Anticommutation bounds for the Kitaev–Heisenberg model on a cube

With Pauli matrices X, Y, Z on 8 sites, H is the sum of
4XᵢXⱼ + YᵢYⱼ + ZᵢZⱼ on i–j = 1–6, 2–3, 4–5, 7–8
XᵢXⱼ + 4YᵢYⱼ + ZᵢZⱼ on i–j = 1–2, 3–4, 5–8, 6–7
XᵢXⱼ + YᵢYⱼ + 4ZᵢZⱼ on i–j = 1–4, 2–7, 3–8, 5–6
Bound its lowest eigenvalue E₀.

Bounds, including those on the stars' eigenvalues, are rounded outwards (lower ones down, upper ones up). Percentages come from the printed bounds.

The 36 terms alone give E₀ ≥ −12×4 − 24×1 = −72. If strings P anticommute in pairs, (Σ cP)² = Σ c². Split H into such groups, and add up their minima:
  4X₁X₆ + 4Y₁Y₂ + 4Z₁Z₄ ≥ −√48
  Y₁Y₆ + Z₆Z₇ + X₅X₆ ≥ −√3
  Z₁Z₆ + X₆X₇ + Y₅Y₆ ≥ −√3
  4X₂X₃ + 4Y₃Y₄ + 4Z₃Z₈ ≥ −√48
  Y₂Y₃ + Z₁Z₂ + X₂X₇ ≥ −√3
  Z₂Z₃ + X₁X₂ + Y₂Y₇ ≥ −√3
  4X₄X₅ + 4Y₅Y₈ + 4Z₅Z₆ ≥ −√48
  Y₄Y₅ + Z₃Z₄ + X₁X₄ ≥ −√3
  Z₄Z₅ + X₃X₄ + Y₁Y₄ ≥ −√3
  4X₇X₈ + 4Y₆Y₇ + 4Z₂Z₇ ≥ −√48
  Y₇Y₈ + Z₅Z₈ + X₃X₈ ≥ −√3
  Z₇Z₈ + X₅X₈ + Y₃Y₈ ≥ −√3
So E₀ ≥ −4×√48 − 8×√3 ≥ −41.570.

Or split H into stars, each with half of each of one site's bonds. Their lowest eigenvalues are at least −5.063 for {1…8}, so E₀ ≥ −40.504.

From above, take a stabilizer state with X₄X₅ = Y₄Y₅ = X₁X₂ = Y₁Y₂ = X₆X₇ = Y₆Y₇ = X₃X₈ = Y₃Y₈ = −1. Then Z₄Z₅ = −X₄X₅·Y₄Y₅ = −1, Z₁Z₂ = −X₁X₂·Y₁Y₂ = −1, Z₆Z₇ = −X₆X₇·Y₆Y₇ = −1 and Z₃Z₈ = −X₃X₈·Y₃Y₈ = −1. The other 24 terms average 0, as each anticommutes with one of these (X₁X₆ with Y₁Y₂, Y₁Y₆ with X₁X₂, Z₁Z₆ with X₁X₂, X₂X₃ with Y₁Y₂, Y₂Y₃ with X₁X₂, Z₂Z₃ with X₁X₂, X₇X₈ with Y₆Y₇, Y₇Y₈ with X₆X₇, …). So E₀ ≤ −4×4 − 8×1 = −24.

Diagonalization certifies −38.77318 ≤ E₀ ≤ −38.77317. Relative to that upper bound, the groups are 7.2% off, the stars 4.5% and the stabilizer state 38%. A moment bound minimizes ⟨H⟩ requiring only ⟨O†O⟩ ≥ 0, for O in the span of 1 and:
  the 24 single Paulis (18 moments after symmetry): no gain over −72
  the 36 terms, knowing only which anticommute (Lovász): E₀ ≥ −41.570, 7.2% off
  the terms, with their true products (81 moments): E₀ ≥ −41.570, 7.2% off
  + all strings on a site or bond (144 moments): E₀ ≥ −39.510, 1.9% off
  + products of touching terms (498 moments, 2 s): E₀ ≥ −38.7732, <0.001% off
  + products of any two terms (1002 moments, 59 s): E₀ ≥ −38.7732, <0.001% off

Uncertified means of each type of term:
term | Lovász | last relaxation | a ground state
XX on 1–6, 2–3, 4–5, … | −0.577 | −0.549 | −0.549
YY on 1–6, 2–3, 4–5, … | −0.577 | −0.538 | −0.538
ZZ on 1–6, 2–3, 4–5, … | −0.577 | −0.548 | −0.548
XX on 1–2, 3–4, 5–8, … | −0.577 | −0.487 | −0.487
YY on 1–2, 3–4, 5–8, … | −0.577 | −0.538 | −0.538
ZZ on 1–2, 3–4, 5–8, … | −0.577 | −0.487 | −0.487
XX on 1–4, 2–7, 3–8, … | −0.577 | −0.548 | −0.548
YY on 1–4, 2–7, 3–8, … | −0.577 | −0.538 | −0.538
ZZ on 1–4, 2–7, 3–8, … | −0.577 | −0.549 | −0.549